Raising a lower bound with many small moment matrices: 8 electrons in 6 orbitals of ozone with its O2–O3 bond stretched to 1.40 Å

Ozone (O₃, SMILES O=[O+][O-], with its heavy atoms numbered from the left), with its O2–O3 bond stretched from 1.24 to 1.40 Å. Bond lengths in Å: O1–O2 1.24. We keep 8 electrons in 6 localized RHF/cc-pVDZ orbitals, and freeze the other 16. Filled in the mean field: 1 = s(O1), 2 = σ(O2–O3), 3 = π(O1–O2), 4 = p(O3). Empty: 5 = π*(O1–O2–O3), 6 = σ*(O2–O3).

Let a_p and b_p remove an up and a down electron from orbital p, and E_pq = a_p†a_q + b_p†b_q. Then H = Σ h_pq E_pq + ½ Σ (pq|rs) (E_pq E_rs − δ_qr E_ps) is defined by these rounded integrals, with h_pq = h_qp and (pq|rs) = (qp|rs) = (rs|pq). Any others are set to zero. That can drop small repulsion integrals, apart from their mean field, which we add to h. With that and the rounding, this H is only a model of the active space. Energies are in millihartree.
h11 = −4152, h22 = −4581, h33 = −3936, h44 = −3307, h55 = −3627, h66 = −3379, h12 = 5, h16 = 9, h26 = −238, h34 = −94, h35 = 83, h45 = 234
(11|11) = 868, (11|22) = 303, (11|33) = 536, (11|44) = 267, (11|55) = 516, (11|66) = 265, (22|22) = 861, (22|33) = 503, (22|44) = 517, (22|55) = 519, (22|66) = 690, (33|33) = 595, (33|44) = 332, (33|55) = 554, (33|66) = 396, (44|44) = 632, (44|55) = 404, (44|66) = 602, (55|55) = 550, (55|66) = 454, (66|66) = 732
(13|13) = 61, (14|14) = 13, (15|15) = 68, (16|16) = 5, (23|23) = 29, (24|24) = 27, (25|25) = 25, (26|26) = 191, (34|34) = 35, (35|35) = 186, (36|36) = 10, (45|45) = 119, (46|46) = 29, (56|56) = 18
(11|12) = −3, (11|16) = 24, (11|26) = 46, (11|34) = −88, (11|35) = 193, (11|45) = −133, (22|12) = −8, (22|16) = −14, (22|26) = 114, (22|34) = 75, (22|35) = −159, (33|12) = −7, (33|16) = 4, (33|26) = 117, (33|34) = −2, (33|35) = −11, (33|45) = −114, (44|12) = 2, (44|16) = −11, (44|26) = −102, (44|34) = 23, (44|35) = −44, (44|45) = 139, (55|12) = −5, (55|16) = 3, (55|26) = 79, (55|35) = −16, (55|45) = −68, (66|16) = −14, (66|26) = −53, (66|34) = 48, (66|35) = −105, (66|45) = 96
(12|26) = −8, (12|35) = 2, (12|45) = 4, (13|14) = −28, (13|15) = 63, (13|23) = 2, (13|24) = 2, (14|15) = −30, (14|23) = −2, (14|25) = 2, (15|23) = 5, (15|24) = 4, (15|25) = −4, (15|36) = 2, (16|26) = 3, (16|34) = −4, (16|35) = 9, (16|45) = −8, (23|24) = 20, (23|25) = −25, (23|36) = 15, (23|46) = 3, (23|56) = −18, (24|25) = −11, (24|36) = 8, (24|46) = −16, (24|56) = −18, (25|36) = −14, (25|46) = −11, (25|56) = 13, (26|34) = 23, (26|35) = −62, (26|45) = −101, (34|35) = −79, (34|45) = 12, (35|45) = −20, (36|46) = 4, (36|56) = −10, (46|56) = 9

E₀ is the lowest energy of this finite-basis H for 8 electrons with total spin 0. ⟨H⟩ is linear in the moments γ_pq = ⟨E_pq⟩ and Γ(pq|rs) = ⟨E_pq E_rs⟩ − δ_qr γ_ps, the spin-free one- and two-electron reduced density matrices (RDMs). As H is real, we can take the state to be real, with γ_pq = γ_qp and Γ(pq|rs) = Γ(rs|pq) = Γ(qp|sr). Minimizing ⟨H⟩ over all values of the moments that meet a chosen set of necessary conditions is a semidefinite program, and gives a lower bound (the variational 2-RDM method, or bootstrap).

Our operators are the excitations E_pq, the triplet excitations M_pq = √6 b_p†a_q, the singlet pairs S_pq = b_q a_p + b_p a_q, the triplet pairs T_pq = √6 a_q a_p, the hole pairs S† and T†, and c_p = √2 a_p and c†. The square roots only clear fractions. Averaging a state over all directions of its spin leaves γ and Γ unchanged, so we always do so, for trial states too. Then γ and Γ determine the averages of our operators' products. Normal ordering gives
⟨S_pq†S_rs⟩ = Γ(pr|qs) + Γ(ps|qr)
⟨T_pq†T_rs⟩ = Γ(pr|qs) − Γ(ps|qr)
For holes, add 2δ_pq w_rs + 2δ_rs w_pq − δ_ps w_rq − δ_rq w_ps to each Γ(pq|rs), where w = δ − γ.

The N-representability conditions that we impose are:
- Sum rules, two for the number of electrons and one for the total spin: Σ γ_pp = 8, Σ_r Γ(pq|rr) = 7γ_pq and Σ_r Γ(pr|rq) = −2γ_pq.
- Box bounds: 0 ≤ γ_pp ≤ 2, 0 ≤ Γ(pp|qq) ≤ 4, and any other γ is within ±1 and Γ within ±2.
- ⟨A†A⟩ ≥ 0 for each single operator A above.
- The square O†O has ⟨O†O⟩ ≥ 0 for every real combination O of the operators in a chosen basis, so that their moment matrix ⟨A†B⟩ is positive semidefinite. It has a block for each type of operator, and the constant 1 counts as type E. Complete blocks give the P (S, T), Q (S†, T†) and G (E, M) conditions.

This H is small enough to diagonalize, so we do that first. To make a trial state, we take the main kets of the exact lowest state, and optimize and round their amplitudes. This trial state, which we don't normalize, gives an upper bound. In its kets, pq creates the singlet pair a_p†b_q† + a_q†b_p†, and pp creates a_p†b_p†.
ψ = 100|11 22 33 44⟩ − 24|11 22 33 55⟩ − 22|11 22 44 55⟩ − 15|11 22 33 45⟩ − 15|11 22 34 55⟩ + 9|11 26 33 45⟩ − 9|11 33 44 66⟩ − 5|11 26 33 44⟩ + 5|11 26 33 55⟩ − 4|11 22 35 44⟩ + 4|11 26 34 55⟩ + 3|11 26 35 44⟩ + 3|11 33 55 66⟩ + 2|11 25 33 46⟩ + 2|11 33 45 66⟩ + 2|11 44 55 66⟩ − 2|22 33 44 55⟩
Its energy is U ≈ −19624.185, and its correlation energy, counted from its first ket, is 130. The orbitals hold 2.00, 1.95, 1.88, 1.80, 0.32 and 0.05 electrons. By the gap we mean U minus the lower bound, and by a gain or loss a rise or fall of the lower bound. We also solve with complete blocks beforehand, and use that bound and E₀ to judge our progress and decide when to stop.

We start with these operators in the basis:
Complete blocks: E, M
The bound is then −19674.4.

Small matrices are cheaper than large ones, so instead of enlarging that basis we now choose small sets of operators of one type, and require each set's own moment matrix to be positive semidefinite. Sets may overlap. A step can start a new set, extend one, or merge two, and its cost is the number of new entries below the diagonal. At each step we look for moves that would rule out the current minimizer, and shortlist them by cheap estimates that use ψ. We try each candidate by solving again, and keep the one that gains most for its cost. Those that we show or work through are picked afterwards: the best of each sort of move, and a random sample of the others. Choices are made before rounding, and ties or very near ties are broken arbitrarily. Gains, losses and computed bounds follow from the rounded gaps, so a very small gain or loss shows as zero. Moments, matrix entries, weights and other diagnostics are each rounded from unrounded values, so they can disagree in the last digits, or show as zero when small. Numbers are computed in floating point unless they are called proved. Proved bounds are rounded outwards, and the windows between them come from the printed numbers, as do percentages. By the minimizer we mean the optimal moments, taken near their analytic centre if they aren't unique.

Steps 1 to 4, showing only what we keep:
step | gap | choice | cost | gain
1 | 50.2 | start {S33†, S55†} | 1 | 5.5
2 | 44.7 | start {S44†, S45†} | 1 | 3.2
3 | 41.5 | add S55† to {S44†, S45†} | 2 | 4.5
4 | 37.0 | add S11† to {S33†, S55†} | 2 | 3.3

Step 5. The gap is 33.7. We try 18 candidates, and show 5.
candidate | a violated O | ⟨O†O⟩ | in ψ | cost | gain
merge {S44†, S45†, S55†} and {S11†, S33†, S55†} | S33† + S44† + 0.6 S11† + 0.5 S55† | −0.42 | 0.007 | 4 | 7.3
add S45† to {S11†, S33†, S55†} | S33† − 0.7 S45† + 0.4 S55† | −0.13 | 0.026 | 3 | 4.9
start {S11†, S35†} | S35† + 0.9 S11† | −0.090 | 0.0073 | 1 | 2.2
start {S33†, S44†, S55†} | S33† + 0.9 S44† + 0.5 S55† | −0.29 | 0.016 | 3 | 1.3
start {S34†, S35†} | S35† − 0.5 S34† | −0.053 | 0.0045 | 1 | 1.6
We start {S11†, S35†}.

The dual solution is a certificate: it writes ⟨H⟩ as the bound plus nonnegative terms, such as weighted squares. A term's slack is its value in ψ, so the slacks add up to the gap and show where the bound, or ψ, falls short. In a tight certificate, an operator's square can therefore have a large weight only if the operator nearly annihilates ψ. A certificate's split into squares isn't unique, so squares that we quote in different places can come from different splits.

Step 6. The gap is 31.5. We try 18 candidates, and show 5.
Slack in each block or other part of the certificate, leaving out any that rounds to zero: single operators 0.3, E 21.6, M 8.4, S† 1.2.
The minimizer has Γ(34|34) = 0.010 (0.08 in ψ; coefficient 35 in ⟨H⟩, counting every term with this moment), Γ(44|44) = 1.59 (1.70 in ψ), Γ(45|45) = −0.45 (−0.39 in ψ; coefficient 119 in ⟨H⟩), γ33 = 1.850, γ44 = 1.716, γ55 = 0.38, Γ(33|33) = 1.80, Γ(35|35) = −0.39 and Γ(55|55) = 0.27. For O = S33† + 0.9 S44† + 0.5 S55†,
⟨O†O⟩ = [4 − 4γ33 + 2Γ(33|33)] + 0.81[4 − 4γ44 + 2Γ(44|44)] + 0.25[4 − 4γ55 + 2Γ(55|55)] + 3.6Γ(34|34) + 2Γ(35|35) + 1.8Γ(45|45) = 0.20 + 0.26 + 0.76 + 0.04 − 0.78 − 0.81 = −0.33, against 0.016 in ψ.
candidate | a violated O | ⟨O†O⟩ | in ψ | cost | gain
merge {S44†, S45†, S55†} and {S11†, S33†, S55†} | S33† + S44† + 0.5 S55† + 0.4 S11† | −0.43 | 0.007 | 4 | 6.2
merge {S11†, S33†, S55†} and {S11†, S35†} | S35† + 0.9 S33† + 0.2 S55† | −0.051 | 0.016 | 2 | 0.7
add S44† to {S11†, S33†, S55†} | S33† + 0.9 S44† + 0.5 S55† | −0.33 | 0.016 | 3 | 4.0
add S45† to {S11†, S33†, S55†} | S33† − 0.7 S45† + 0.4 S55† | −0.14 | 0.026 | 3 | 3.8
start {S22†, S66†} | S22† + 0.1 S66† | −0.053 | 0.0022 | 1 | 1.0
We merge {S44†, S45†, S55†} and {S11†, S33†, S55†}.

Step 7. The gap is 25.29. We try 19 candidates, and show 8.
The off-diagonal moments that lower the minimizer's energy most, relative to ψ, are Γ(33|45) = −0.29 (−0.38 in ψ; coefficient −228 in ⟨H⟩), Γ(11|45) = −0.33 (−0.39 in ψ; coefficient −266 in ⟨H⟩) and γ26 = −0.123 (−0.145 in ψ; coefficient −476 in ⟨H⟩).
The minimizer has γ66 = 0.11 (0.05 in ψ) and γ55 = 0.351 (0.324 in ψ). For A = T35†, B = T26† and C = T45†,
⟨A†A⟩ = 6 − 3γ33 − 3γ55 + Γ(33|55) − Γ(35|53) = 0
⟨A†B⟩ = Γ(23|65) − Γ(25|63) = 0.017, ⟨B†B⟩ = 6 − 3γ22 − 3γ66 + Γ(22|66) − Γ(26|62) = 0
⟨A†C⟩ = −3γ34 + Γ(34|55) − Γ(35|54) = −0.039, ⟨B†C⟩ = Γ(24|65) − Γ(25|64) = 0.027, ⟨C†C⟩ = 6 − 3γ44 − 3γ55 + Γ(44|55) − Γ(45|54) = 0.08
So O = A − 0.9B + 0.6C has ⟨O†O⟩ = −0.078, against 0.0022 in ψ.
candidate | a violated O | ⟨O†O⟩ | in ψ | cost | gain
merge {S11†, S35†} and {S11†, S33†, S44†, S45†, S55†} | S35† − 0.7 S44† − 0.3 S55† − 0.2 S33† − 0.1 S45† | −0.10 | 0.024 | 4 | 2.36
add S34† to {S11†, S35†} | S35† − 0.6 S34† | −0.072 | 0.0082 | 2 | 3.38
start {S22†, S26†} | S22† + 0.4 S26† | −0.014 | 0.021 | 1 | 0.10
start {S22†, S44†, S66†} | S22† + 0.2 S44† + 0.2 S66† | −0.057 | 0.056 | 3 | 1.18
start {S26†, S35†} | S35† − 0.4 S26† | −0.011 | 0.022 | 1 | 0.22
start {S33†, S35†} | S35† + 0.2 S33† | −0.010 | 0.0058 | 1 | 0.40
start {S34†, S35†} | S35† − 0.6 S34† | −0.072 | 0.0082 | 1 | 3.29
start {T26†, T35†, T45†} | T35† − 0.9 T26† + 0.6 T45† | −0.078 | 0.0022 | 3 | 0.94
We start {S34†, S35†}.

Step 8. The gap is 22.00. We try 18 candidates, and show 7.
candidate | a violated O | ⟨O†O⟩ | in ψ | cost | gain
merge {S11†, S35†} and {S11†, S33†, S44†, S45†, S55†} | S35† − 0.9 S44† − 0.3 S45† − 0.2 S55† − 0.1 S33† | −0.049 | 0.014 | 4 | 0.96
add S35† to {S11†, S33†, S44†, S45†, S55†} | S35† − 0.7 S44† − 0.2 S55† | −0.039 | 0.019 | 5 | 0.96
add S66† to {S11†, S33†, S44†, S45†, S55†} | S44† + 0.8 S33† + 0.4 S55† + 0.2 S66† | −0.14 | 0.16 | 5 | 3.19
start {S22†, S66†} | S22† + 0.1 S66† | −0.025 | 0.0022 | 1 | 0.35
start {S23†, S24†, S56†} | S23† + 0.6 S24† − 0.1 S56† | −0.032 | 0.0017 | 3 | 0.33
start {T26†, T35†} | T26† − T35† | −0.030 | 0.0019 | 1 | 0.19
start {T26†, T45†} | T26† − 0.4 T45† | −0.013 | 0.0022 | 1 | 0.59
We add S66† to {S11†, S33†, S44†, S45†, S55†}.

Step 9. The gap is 18.81. We try 19 candidates, and show 5.
The minimizer has Γ(25|25) = −0.15 (0.00 in ψ; coefficient 25 in ⟨H⟩) and Γ(23|24) = 0.021 (0.000 in ψ; coefficient 40 in ⟨H⟩). For A = S22†, B = S34† and C = S55†,
⟨A†A⟩ = 4 − 4γ22 + 2Γ(22|22) = 0.02
⟨A†B⟩ = 2Γ(23|24) = 0.04, ⟨B†B⟩ = 2 − γ33 − γ44 + Γ(33|44) + Γ(34|43) = 0.06
⟨A†C⟩ = 2Γ(25|25) = −0.30, ⟨B†C⟩ = 2Γ(35|45) = 0.46, ⟨C†C⟩ = 4 − 4γ55 + 2Γ(55|55) = 3.22
So O = A − B + 0.2C has ⟨O†O⟩ = −0.18, against 0.047 in ψ.
candidate | a violated O | ⟨O†O⟩ | in ψ | cost | gain
merge {S11†, S35†} and {S11†, S33†, S44†, S45†, S55†, S66†} | S35† − 0.9 S44† − 0.3 S45† − 0.2 S55† + 0.1 S33† − 0.1 S66† | −0.077 | 0.049 | 5 | 1.10
add S44† to {S34†, S35†} | S35† − 0.7 S34† − 0.3 S44† | −0.024 | 0.0023 | 2 | 0.83
add S34† to {S11†, S33†, S44†, S45†, S55†, S66†} | S34† − 0.8 S33† + 0.5 S45† − 0.4 S55† | −0.041 | 0.023 | 6 | 0.58
start {S22†, S34†, S55†} | S22† − S34† + 0.2 S55† | −0.18 | 0.047 | 3 | 0.65
start {S23†, S25†} | S23† − 0.9 S25† | −0.030 | 0.013 | 1 | 0.35
We add S44† to {S34†, S35†}.

Step 10. The gap is 17.98. We try 19 candidates, and show 5.
Slack by part: single operators 0.3, E 8.8, M 6.5, S† 2.4.
Terms with most slack, taking at most one from each block: the square of E26 − 0.31 E45 − 0.31 E44 − 0.26 E66 + … with weight 427 has 2.7; the square of M24 + 0.96 M25 + 0.49 M56 − 0.37 M36 + … with weight 13 has 2.5.
Off the diagonal, the energy is lowered most by Γ(22|35) = −0.15 (−0.19 in ψ; coefficient −318 in ⟨H⟩), Γ(11|45) = −0.35 (−0.39 in ψ; coefficient −266 in ⟨H⟩), γ26 = −0.124 (−0.145 in ψ; coefficient −476 in ⟨H⟩) and Γ(33|45) = −0.34 (−0.38 in ψ; coefficient −228 in ⟨H⟩).
candidate | a violated O | ⟨O†O⟩ | in ψ | cost | gain
merge {S11†, S35†} and {S11†, S33†, S44†, S45†, S55†, S66†} | S35† − 0.9 S44† − 0.5 S45† + 0.3 S33† − 0.1 S55† − 0.1 S66† | −0.048 | 0.045 | 5 | 0.52
add S22† to {S11†, S33†, S44†, S45†, S55†, S66†} | S22† + 0.8 S44† + 0.3 S55† + 0.2 S66† | −0.24 | 0.089 | 6 | 1.81
add S26† to {S34†, S35†, S44†} | S35† − 0.4 S26† − 0.3 S34† | −0.012 | 0.014 | 3 | 0.43
start {S23†, S25†} | S23† − S25† | −0.031 | 0.016 | 1 | 0.36
start {T12†, T35†} | T35† − 0.7 T12† | −0.012 | 0 | 1 | 0.02
We start {S23†, S25†}.

Step 11. The gap is 17.62. We try 20 candidates, and show 7.
The minimizer has Γ(22|35) = −0.15 (−0.19 in ψ; coefficient −318 in ⟨H⟩) and Γ(22|45) = −0.33 (−0.39 in ψ; coefficient 0 in ⟨H⟩). For A = S23†, B = S25† and C = S24†,
⟨A†A⟩ = 2 − γ22 − γ33 + Γ(22|33) + Γ(23|32) = 0.020
⟨A†B⟩ = −γ35 + Γ(22|35) + Γ(23|52) = 0.0184, ⟨B†B⟩ = 2 − γ22 − γ55 + Γ(22|55) + Γ(25|52) = 0.017
⟨A†C⟩ = −γ34 + Γ(22|34) + Γ(23|42) = −0.021, ⟨B†C⟩ = −γ45 + Γ(22|45) + Γ(24|52) = 0.009, ⟨C†C⟩ = 2 − γ22 − γ44 + Γ(22|44) + Γ(24|42) = 0.056
So O = A − B + 0.5C has ⟨O†O⟩ = −0.016, against 0.017 in ψ.
candidate | a violated O | ⟨O†O⟩ | in ψ | cost | gain
merge {S11†, S35†} and {S11†, S33†, S44†, S45†, S55†, S66†} | S35† − 0.9 S44† − 0.5 S45† + 0.2 S33† − 0.16 S55† − 0.1 S66† | −0.046 | 0.045 | 5 | 0.48
add S22† to {S11†, S33†, S44†, S45†, S55†, S66†} | S22† + 0.7 S44† + 0.3 S55† + 0.2 S66† | −0.23 | 0.11 | 6 | 1.88
add S35† to {S11†, S33†, S44†, S45†, S55†, S66†} | S35† − 0.8 S44† − 0.2 S55† − 0.1 S66† | −0.022 | 0.064 | 6 | 0.48
add S24† to {S23†, S25†} | S23† − S25† + 0.5 S24† | −0.016 | 0.017 | 2 | 0.20
start {S22†, S34†, S55†} | S22† − 0.9 S34† + 0.2 S55† | −0.18 | 0.051 | 3 | 0.52
start {S22†, S44†, S55†} | S22† + 0.7 S44† + 0.3 S55† | −0.13 | 0.091 | 3 | 0.39
start {S22†, S66†} | S22† + 0.1 S66† | −0.029 | 0.0022 | 1 | 0.39
We start {S22†, S66†}.

Step 12. The gap is 17.23. We try 19 candidates, and show 7.
candidate | a violated O | ⟨O†O⟩ | in ψ | cost | gain
merge {S11†, S33†, S44†, S45†, S55†, S66†} and {S22†, S66†} | S22† + 0.8 S44† + 0.3 S55† + 0.2 S66† | −0.23 | 0.089 | 5 | 1.49
add S35† to {S11†, S33†, S44†, S45†, S55†, S66†} | S35† − 0.8 S44† − 0.24 S55† − 0.1 S66† | −0.030 | 0.060 | 6 | 0.75
add S26† to {S34†, S35†, S44†} | S35† − 0.4 S26† − 0.3 S34† | −0.013 | 0.014 | 3 | 0.45
add S24† to {S23†, S25†} | S23† − 0.9 S25† + 0.6 S24† | −0.025 | 0.016 | 2 | 0.45
add S55† to {S22†, S66†} | S22† + 0.1 S55† + 0.1 S66† | −0.031 | 0.034 | 2 | 0.72
start {S22†, S33†, S55†} | S22† + S33† + 0.3 S55† | −0.19 | 0.054 | 3 | 0.23
start {T26†, T35†} | T26† − T35† | −0.042 | 0.0019 | 1 | 0.37
We start {T26†, T35†}.

Step 13. The gap is 16.86. We try 19 candidates, and show 8.
The minimizer has Γ(22|34) = 0.15 (0.20 in ψ; coefficient 150 in ⟨H⟩). For A = S23†, B = S24† and C = S46†,
⟨A†A⟩ = 2 − γ22 − γ33 + Γ(22|33) + Γ(23|32) = 0.010
⟨A†B⟩ = −γ34 + Γ(22|34) + Γ(23|42) = −0.020, ⟨B†B⟩ = 2 − γ22 − γ44 + Γ(22|44) + Γ(24|42) = 0.041
⟨A†C⟩ = Γ(24|36) + Γ(26|34) = 0.020, ⟨B†C⟩ = −γ26 + Γ(24|46) + Γ(26|44) = 0.058, ⟨C†C⟩ = 2 − γ44 − γ66 + Γ(44|66) + Γ(46|64) = 0.14
So O = A + 0.8B − 0.4C has ⟨O†O⟩ = −0.026, against 0.026 in ψ.
candidate | a violated O | ⟨O†O⟩ | in ψ | cost | gain
merge {S11†, S33†, S44†, S45†, S55†, S66†} and {S22†, S66†} | S22† + S33† + 0.3 S55† | −0.20 | 0.054 | 5 | 1.40
merge {S11†, S33†, S44†, S45†, S55†, S66†} and {S34†, S35†, S44†} | S44† − 0.9 S35† − 0.8 S34† + 0.4 S55† + 0.1 S66† | −0.068 | 0.089 | 10 | 1.26
add S34† to {S11†, S33†, S44†, S45†, S55†, S66†} | S34† − 0.6 S33† − 0.4 S44† − 0.4 S55† | −0.030 | 0.012 | 6 | 0.61
add S44† to {S22†, S66†} | S22† + 0.2 S44† + 0.13 S66† | −0.013 | 0.016 | 2 | 0.15
add S55† to {S22†, S66†} | S22† + 0.1 S55† + 0.1 S66† | −0.029 | 0.034 | 2 | 0.62
start {S23†, S24†, S46†} | S23† + 0.8 S24† − 0.4 S46† | −0.026 | 0.026 | 3 | 0.19
start {S23†, S24†, S56†} | S23† + 0.8 S24† − 0.2 S56† | −0.039 | 0.014 | 3 | 0.61
start {T12†, T35†} | T35† − 0.7 T12† | −0.0084 | 0 | 1 | 0.01
We add S55† to {S22†, S66†}.

Step 14. The gap is 16.24. We try 18 candidates, and show 6.
candidate | a violated O | ⟨O†O⟩ | in ψ | cost | gain
merge {S11†, S35†} and {S11†, S33†, S44†, S45†, S55†, S66†} | S35† − 0.9 S44† − 0.5 S45† + 0.2 S33† − 0.2 S55† − 0.1 S66† | −0.055 | 0.055 | 5 | 0.91
merge {S11†, S33†, S44†, S45†, S55†, S66†} and {S22†, S55†, S66†} | S33† + 0.9 S22† + 0.3 S55† | −0.11 | 0.048 | 4 | 0.78
add S22† to {S11†, S33†, S44†, S45†, S55†, S66†} | S33† + 0.9 S22† + 0.3 S55† | −0.11 | 0.048 | 6 | 0.78
add S34† to {S11†, S33†, S44†, S45†, S55†, S66†} | S34† − 0.7 S33† − 0.4 S44† − 0.4 S55† | −0.032 | 0.011 | 6 | 0.74
add S24† to {S23†, S25†} | S23† − S25† + 0.7 S24† | −0.030 | 0.021 | 2 | 0.38
start {S23†, S24†, S56†} | S23† + 0.9 S24† − 0.2 S56† | −0.053 | 0.013 | 3 | 0.77
We start {S23†, S24†, S56†}.

Step 15. The gap is 15.47. We try 19 candidates, and show 6.
candidate | a violated O | ⟨O†O⟩ | in ψ | cost | gain
merge {S11†, S35†} and {S11†, S33†, S44†, S45†, S55†, S66†} | S35† − 0.8 S44† − 0.5 S45† + 0.2 S33† − 0.1 S55† − 0.1 S66† | −0.045 | 0.043 | 5 | 0.78
merge {S11†, S33†, S44†, S45†, S55†, S66†} and {S22†, S55†, S66†} | S33† + 0.9 S22† + 0.3 S55† | −0.14 | 0.048 | 4 | 0.85
merge {S23†, S25†} and {S23†, S24†, S56†} | S25† − 0.9 S24† − 0.8 S23† + 0.1 S56† | −0.024 | 0.020 | 2 | 0.39
add S33† to {S22†, S55†, S66†} | S33† + 0.9 S22† + 0.3 S55† | −0.14 | 0.048 | 3 | 0.58
add S44† to {S22†, S55†, S66†} | S22† + 0.9 S44† + 0.3 S55† + 0.2 S66† | −0.15 | 0.076 | 3 | 0.47
start {T26†, T34†} | T26† − 0.4 T34† | −0.0090 | 0.0019 | 1 | 0.16
We merge {S11†, S33†, S44†, S45†, S55†, S66†} and {S22†, S55†, S66†}.

Steps 16 to 26, showing only what we keep:
step | gap | choice | cost | gain
16 | 14.62 | merge {S11†, S35†} and {S11†, S22†, S33†, S44†, S45†, S55†, S66†} | 6 | 1.23
17 | 13.39 | start {S13†, S15†} | 1 | 0.36
18 | 13.03 | start {T13†, T15†} | 1 | 0.34
19 | 12.69 | merge {S23†, S25†} and {S23†, S24†, S56†} | 2 | 0.53
20 | 12.16 | start {T26†, T45†} | 1 | 0.20
21 | 11.96 | start {T13†, T14†} | 1 | 0.14
22 | 11.82 | merge {S34†, S35†, S44†} and {S11†, S22†, S33†, S35†, S44†, S45†, S55†, S66†} | 6 | 0.66
23 | 11.16 | add S46† to {S23†, S24†, S25†, S56†} | 4 | 0.56
24 | 10.60 | merge {T13†, T15†} and {T13†, T14†} | 1 | 0.17
25 | 10.43 | start {T26†, T34†} | 1 | 0.07
26 | 10.36 | start {T16†, T26†} | 1 | 0.06

We stop here to keep the program small. We end with 8 sets and 54 entries, for which the bound is −19634.49 and the gap is 10.30:
set | loss if removed
S13†, S15† | 0.19
S11†, S22†, S33†, S34†, S35†, S44†, S45†, S55†, S66† | 37.0
S23†, S24†, S25†, S46†, S56† | 2.90
T26†, T35† | 0.32
T26†, T45† | 0.14
T13†, T14†, T15† | 0.98
T26†, T34† | 0.07
T16†, T26† | 0.06
Merging all the sets of each type would take 148 entries and leave a gap of 10.14.

Completing every block, which gives all of P, Q and G, would leave a gap of 7.94. Adding the T1 and T2 conditions as well, ⟨O†O + OO†⟩ ≥ 0 for every cubic O, would leave 2.704.

The sum-of-squares certificate for the conditions that we chose, rounded to rational numbers and verified in exact arithmetic, proves E₀ ≥ −19634.49. These are some of its main squares:
weight | operator | slack
465 | E26 − 0.25 E45 − 0.24 E66 − 0.24 E44 + … | 1.4
102 | E66 + 0.79 E22 + 0.66 E44 − 2.96 + … | 1.1
82 | S33† − 0.34 S45† + 0.33 S55† + 0.23 S44† + … | 0.5
61 | E35 + 0.58 E45 + 0.46 E34 + 0.55 + … | 0.4
42 | S44† + 0.63 S45† − 0.24 S34† + 0.19 S55† + … | 1.0
16 | M44 − 0.91 M45 + 0.88 M33 + 0.73 M22 + … | 0.3
The sum E22 + E66 counts the electrons in σ(O2–O3) and σ*(O2–O3) together, and that number fluctuates much less than its parts: its variance is 0 in ψ, against 0.067 for E66 alone.
To see why S33† and S55† go together, note that S33†|11 22 44 55⟩ = S55†|11 22 33 44⟩. These kets have amplitudes −22 and 100 in ψ, so they cancel in S33† + 0.22 S55†. Its square averages to 0.0008 in ψ, against 0.16 for S33† alone.
Note that S44†|11 22 33 55⟩ = S55†|11 22 33 44⟩. These kets have amplitudes −24 and 100 in ψ, so they cancel in S44† + 0.24 S55†. Its square averages to 0.0094 in ψ, against 0.20 for S44† alone.

With the trial state, we have proved −19634.49 ≤ E₀ ≤ −19624.18, a window of 10.31, or 7.9% of ψ's correlation energy. Our earlier diagonalization gave E₀ ≈ −19626.55, so the lower bound is off by 7.94 and the upper by 2.37.